Ground-state bootstrap of a loop of four Josephson junctions

Superconducting islands 1, 2 and 3 and the ground, 0, are joined by the junctions 1–0, 1–3, 2–0 and 2–3 (flux phase π/2). A junction of the default area, 1, has capacitance C and Josephson energy 10, in units of e²/2C. A further capacitance C joins each of 1–0, 2–0 and 3–0. H = 4nᵀc⁻¹n + V, where c is the capacitance matrix in units of C, nⱼ = −i ∂/∂φⱼ counts Cooper pairs, with no cut-off, and
  V = −10 cos φ₁ − 10 cos φ₂ − 10 cos(φ₁ − φ₃) + 10 sin(φ₂ − φ₃).
Bound the ground energy E₀ on both sides.

Bounds, including derived ones, are rounded outwards (lower ones down, upper ones up). Gaps and growth factors come from the printed numbers.

Here c = [3, 0, −1; 0, 3, −1; −1, −1, 3], so the charging energy is (32n₁² + 8n₁n₂ + 24n₁n₃ + 32n₂² + 24n₂n₃ + 36n₃²)/21. For an angle θ, write i[H, θ] = 2κm with [θ, m] = i, and V′ = i[m, V]. The stationarity of m sin tθ is the recursion 2κt⟨m cos tθ m⟩ = ⟨V′ sin tθ⟩ − ½κt³⟨cos tθ⟩. For instance, at t = 1:
  θ = φ₁: κ = 32/21, m = n₁ + 0.125n₂ + 0.375n₃, V′ = 10 sin φ₁ + 1.25 sin φ₂ + 6.25 sin(φ₁ − φ₃) − 2.5 cos(φ₂ − φ₃)
    ⟨m cos θ m⟩ = (840 − 128⟨cos φ₁⟩ + 525⟨cos φ₃⟩ − 840⟨cos 2φ₁⟩ − 105⟨cos(φ₁ + φ₂)⟩ + 105⟨cos(φ₁ − φ₂)⟩ − 525⟨cos(2φ₁ − φ₃)⟩ − 210⟨sin(φ₁ + φ₂ − φ₃)⟩ − 210⟨sin(φ₁ − φ₂ + φ₃)⟩)/512
  θ = φ₁ − φ₃: κ = 44/21, m = (5n₁ − 2n₂ − 6n₃)/11, V′ = (50 sin φ₁ − 20 sin φ₂ + 110 sin(φ₁ − φ₃) + 40 cos(φ₂ − φ₃))/11
    ⟨m cos θ m⟩ = (1155 + 525⟨cos φ₃⟩ − 242⟨cos(φ₁ − φ₃)⟩ + 420⟨sin(φ₁ − φ₂)⟩ − 525⟨cos(2φ₁ − φ₃)⟩ + 210⟨cos(φ₁ + φ₂ − φ₃)⟩ − 210⟨cos(φ₁ − φ₂ − φ₃)⟩ − 1155⟨cos(2φ₁ − 2φ₃)⟩ + 420⟨sin(φ₁ + φ₂ − 2φ₃)⟩)/968

For a real periodic F, H is the local energy ε = (H exp F)/exp F plus a positive form in the operators ∂ⱼ − ∂ⱼF. Take
  F = 1.3 cos φ₁ + 1.3 cos φ₂ + 1.2 cos(φ₁ − φ₃) − 1.2 sin(φ₂ − φ₃)
  ∂₁F = −1.3 sin φ₁ − 1.2 sin(φ₁ − φ₃)
  ∂₂F = −1.3 sin φ₂ − 1.2 cos(φ₂ − φ₃)
  ∂₃F = 1.2 sin(φ₁ − φ₃) + 1.2 cos(φ₂ − φ₃)
  ε = (−2936 − 4210 cos φ₁ − 4210 cos φ₂ − 780 cos φ₃ − 780 sin φ₃ + 676 cos 2φ₁ + 169 cos(φ₁ + φ₂) − 3930 cos(φ₁ − φ₃) − 169 cos(φ₁ − φ₂) − 576 sin(φ₁ − φ₂) + 676 cos 2φ₂ + 3930 sin(φ₂ − φ₃) + 780 cos(2φ₁ − φ₃) − 312 cos(φ₁ + φ₂ − φ₃) + 312 sin(φ₁ + φ₂ − φ₃) + 312 sin(φ₁ − φ₂ + φ₃) + 312 cos(φ₁ − φ₂ − φ₃) − 780 sin(2φ₂ − φ₃) + 792 cos(2φ₁ − 2φ₃) − 576 sin(φ₁ + φ₂ − 2φ₃) − 792 cos(2φ₂ − 2φ₃))/525
A sum of squares proves ε ≥ −29, so E₀ ≥ −29.

At level L, an operator O combines products of up to L of V's exponentials, and of up to L − 1 with one nⱼ. Every state has ⟨O†O⟩ ≥ 0, and the ground state is stationary and has ⟨O†[H, O]⟩ ≥ 0 too. The least and greatest ⟨H⟩ that they allow bound E₀, by exactly checked semidefinite duals. The gap is from the lower bound to the best trial energy, relative to the zero-point energy, E₀ − min V ≈ 9.55.

L | operators | lower, from ⟨O†O⟩ alone | lower | upper | gap | seconds
1 | 12 | −28.01 | −27.93 | none | 0.055 | 0.08
2 | 62 | −27.419 | −27.4103 | −19.28 | 2.5×10⁻⁴ | 36

Trial states give E₀ ≤ −25.99 (a product state) and E₀ ≤ −27.4079 (all |nⱼ| ≤ 9). With constraints left out at level 2:

restriction | lower | distance from the best trial energy grows by
⟨O†[H, O]⟩ ≥ 0 only at level 1, stationarity kept | −27.419 | ×4.6
no new operator uses φ₁ | −27.4175 | ×4.0
no new operator uses φ₂ | −27.4175 | ×4.0

The constraints bound other means too. The last two columns are uncertified.

mean of | certified at level 2, with ⟨H⟩ ≤ the trial energy | an optimum of ⟨O†O⟩ ≥ 0 at level 1 | product state
cos φ₁ | [0.81158, 0.81204] | 0.81 | 0.84
cos(φ₁ − φ₃) | [0.78764, 0.78818] | 0.79 | 0.72
cos φ₂ | [0.81158, 0.81204] | 0.81 | 0.84
sin(φ₂ − φ₃) | [−0.78818, −0.78764] | −0.79 | −0.72

With a flux phase of 0 on junction 2–3 instead, level 2 and a trial state put E₀ in [−30.0445, −30.0423], lower by at least 2.63. With a flux phase of π on junction 2–3 instead, level 2 and a trial state put E₀ in [−20.131, −20.070], higher by at least 7.27. The harmonic approximation min V + ½Σω, with min V ≈ −36.955 and ω ≈ 5.23, 7.02, 7.56, gives −27.05, which is provably too high.